A correlation in the Blume–Emery–Griffiths model on the kagome lattice

The infinite kagome lattice has sites A, B and C in each cell (x,y). The bonds are A–B, A–B(−1,0), A–C, A–C(0,−1), B–C, B–C(1,−1) and their translates, where a bare letter means cell 0. Each site has a spin σ = +1, 0 or −1. The Boltzmann weight has a factor (2/3)^(−σᵢ²σⱼ² + σᵢσⱼ) for each bond and (1/8)^(σᵢ²) for each site. Bound ⟨σᵢσⱼ⟩ on sites B and C, averaged over the lattice's symmetries, in any periodic Gibbs state.

Bounds are rounded outwards (lower ones down, upper ones up), and the gaps between them come from the printed numbers.

Averaging over lattice symmetries and reversing all spins keeps a state Gibbs. In a Gibbs state any finite set of free sites has Boltzmann probabilities given its boundary (the Dobrushin–Lanford–Ruelle equations), but the boundary's distribution is unknown. So any quantity's average lies between its least and greatest conditional mean, and terms that average to zero by symmetry may be added to it first. The tables give these conditional means, with one boundary state for each distinct row of means, and in each ⟨X⟩ is the wanted average.

Let site 0 = A be free, with the boundary 1 = B, 2 = B(−1,0), 3 = C, 4 = C(0,−1). Take X = (σ₀σ₁ + σ₀σ₂ + σ₀σ₃ + σ₀σ₄)/4, Y = (σ₁σ₃ + σ₂σ₄)/2, V = σ₀² and W = (σ₁² + σ₂² + σ₃² + σ₄²)/4. By symmetry ⟨X⟩ = ⟨Y⟩ and ⟨V⟩ = ⟨W⟩.
boundary | odds +:0:− | X | Y | V | W | X − (14/47)(X − Y) − (7/15)(V − W)
++++ | 256:2048:6561 | −0.7112 | 1 | 0.7690 | 1 | −0.0937
+++0 | 64:512:729 | −0.382 | 1/2 | 0.608 | 3/4 | −0.053
+++− | 144:512:729 | −0.2112 | 0 | 0.6303 | 1 | 0.024
++00 | 16:128:81 | −13/90 | 0 | 97/225 | 1/2 | −0.069
++0− | 36:128:81 | −9/196 | −1/2 | 117/245 | 3/4 | −0.054
++−− | 81:128:81 | 0 | −1 | 81/145 | 1 | −0.092
+0+0 | 16:128:81 | −13/90 | 1/2 | 97/225 | 1/2 | 0.080
+0+− | 36:128:81 | −9/196 | 1/2 | 117/245 | 3/4 | 0.244
+000 | 4:32:9 | −1/36 | 0 | 13/45 | 1/4 | −0.038
+00− | 9:32:9 | 0 | 0 | 9/25 | 1/2 | 0.065
+0−0 | 9:32:9 | 0 | −1/2 | 9/25 | 1/2 | −0.084
+−+− | 81:128:81 | 0 | 1 | 81/145 | 1 | 0.504
0000 | 1:8:1 | 0 | 0 | 1/5 | 0 | −0.093
X − (14/47)(X − Y) − (7/15)(V − W) is least at ++++, so ⟨X⟩ ≥ −0.0937. X is greatest at ++−−, +00− and three other rows, so ⟨X⟩ ≤ 0.

Let sites 0 = C(0,−1), 1 = B(−1,0) and 2 = A be free, with the boundary 3 = A(0,−1), 4 = B(0,−1), 5 = A(−1,0), 6 = C(−1,0), 7 = B, 8 = C. Take X = (σ₀σ₁ + σ₀σ₂ + σ₁σ₂)/3, Y = (σ₀²σ₁² + σ₀²σ₂² + σ₁²σ₂²)/3, V = (σ₀²σ₃² + σ₀²σ₄² + σ₁²σ₅² + σ₁²σ₆² + σ₂²σ₇² + σ₂²σ₈²)/6 and W = (σ₀σ₃ + σ₀σ₄ + σ₁σ₅ + σ₁σ₆ + σ₂σ₇ + σ₂σ₈)/6. By symmetry ⟨Y⟩ = ⟨V⟩ and ⟨X⟩ = ⟨W⟩.
boundary | X | Y | V | W | X − (5/23)(Y − V) + (1/4)(X − W) | X − (3/29)(Y − V) − (5/24)(X − W)
++++++ | 0.0018 | 0.2869 | 0.5133 | −0.2564 | 0.116 | −0.029
+++++0 | −0.020 | 0.240 | 0.402 | −0.197 | 0.059 | −0.040
+++++− | −0.0607 | 0.2938 | 0.5146 | −0.2098 | 0.025 | −0.069
++++00 | −0.035 | 0.209 | 0.336 | −0.199 | 0.034 | −0.056
++++0− | −0.077 | 0.275 | 0.424 | −0.263 | 0.002 | −0.100
++++−− | −0.1308 | 0.3596 | 0.5725 | −0.4077 | −0.015 | −0.166
+++0+0 | −0.0325 | 0.1945 | 0.2904 | −0.1279 | 0.012 | −0.042
+++0+− | −0.062 | 0.237 | 0.393 | −0.129 | −0.011 | −0.060
+++000 | −0.0404 | 0.1651 | 0.2264 | −0.1221 | −0.007 | −0.051
+++00− | −0.072 | 0.218 | 0.304 | −0.172 | −0.028 | −0.084
+++0−− | −0.1145 | 0.2882 | 0.4414 | −0.3007 | −0.035 | −0.137
+++−+− | −0.085 | 0.279 | 0.498 | −0.121 | −0.028 | −0.070
+++−00 | −0.063 | 0.199 | 0.323 | −0.116 | −0.023 | −0.061
+++−0− | −0.0883 | 0.2524 | 0.4034 | −0.1587 | −0.038 | −0.087
+++−−− | −0.123 | 0.325 | 0.542 | −0.279 | −0.037 | −0.133
++0000 | −0.044 | 0.136 | 0.165 | −0.110 | −0.021 | −0.055
++000− | −0.0688 | 0.1785 | 0.2365 | −0.1520 | −0.035 | −0.080
++00−− | −0.103 | 0.237 | 0.365 | −0.269 | −0.034 | −0.124
++0−0− | −0.088 | 0.224 | 0.311 | −0.189 | −0.044 | −0.100
+0+0+0 | −13/375 | 0.1535 | 0.1791 | −0.0515 | −0.025 | −0.036
+0+0+− | −0.0540 | 0.1858 | 0.2732 | −0.0420 | −0.038 | −0.042
+0+000 | −0.036 | 0.127 | 0.117 | −0.039 | −0.037 | −0.038
+0+00− | −0.058 | 0.167 | 0.186 | −0.077 | −0.049 | −0.060
+0+−+− | −0.068 | 0.218 | 0.369 | −0.025 | −0.046 | −0.043
+0+−00 | −0.0486 | 0.1512 | 0.2053 | −0.0234 | −0.043 | −0.038
+0+−0− | −0.0650 | 0.1930 | 0.2766 | −0.0548 | −0.0494 | −0.054
+00000 | −0.0332 | 0.1011 | 0.0573 | −0.0220 | −0.046 | −0.035
+0000− | −0.0477 | 0.1326 | 0.1203 | −0.0518 | −0.049 | −0.050
+−+−+− | −0.076 | 0.249 | 0.467 | 0 | −0.048 | −0.038
+−+−00 | −0.056 | 0.176 | 0.296 | 0 | −0.044 | −0.032
+−0000 | −0.0388 | 0.1189 | 0.1401 | 0 | −0.044 | −0.0285
000000 | −9/347 | 27/347 | 0 | 0 | −0.049 | −0.029
X − (5/23)(Y − V) + (1/4)(X − W) is least at +0+−0−, so ⟨X⟩ ≥ −0.0494. X − (3/29)(Y − V) − (5/24)(X − W) is greatest at +−0000, so ⟨X⟩ ≤ −0.0285.

Using every such identity gives a linear program for the boundary states' probabilities. Each row below adds one set of free sites, which replaces any that it contains. Gaps are relative to |⟨σᵢσⱼ⟩|, which is 0.0421 at the last row's midpoint.
region added | unknowns | ⟨σᵢσⱼ⟩ ≥ | ⟨σᵢσⱼ⟩ ≤ | gap | time
each single site | 17 | −0.086 | 0.000 | 204% | 0.02 s
B(−1,0), A | 70 | −0.053 | −0.031 | 52% | 0.03 s
C(0,−1), B(−1,0), A | 76 | −0.049 | −0.031 | 43% | 0.03 s
A, B, A(1,0) | 272 | −0.049 | −0.037 | 29% | 0.2 s
A, C, B(−1,1), A(0,1) | 1,094 | −0.0434 | −0.0408 | 6.2% | 9 s
B(0,−1), C(0,−1), A(1,−1), A, B | 1,668 | −0.0434 | −0.0408 | 6.2% | 34 s
B(0,−1), C(0,−1), A(1,−1), C(1,−1), A, B | 1,146 | −0.0434 | −0.0408 | 6.2% | 11 s

In row 4, the range is [−0.131, 0.002] from one region and its own symmetries alone, [−0.063, −0.016] with identities between single sites and [−0.049, −0.037] with those between pairs. With the weight (2/3)^(σᵢσⱼ) changed to w^(σᵢσⱼ), row 4 gives [−0.180, −0.113] at w = 1/3, [−0.097, −0.065] at w = 1/2, [−0.025, −0.021] at w = 4/5 and [−0.015, −0.013] at w = 7/8.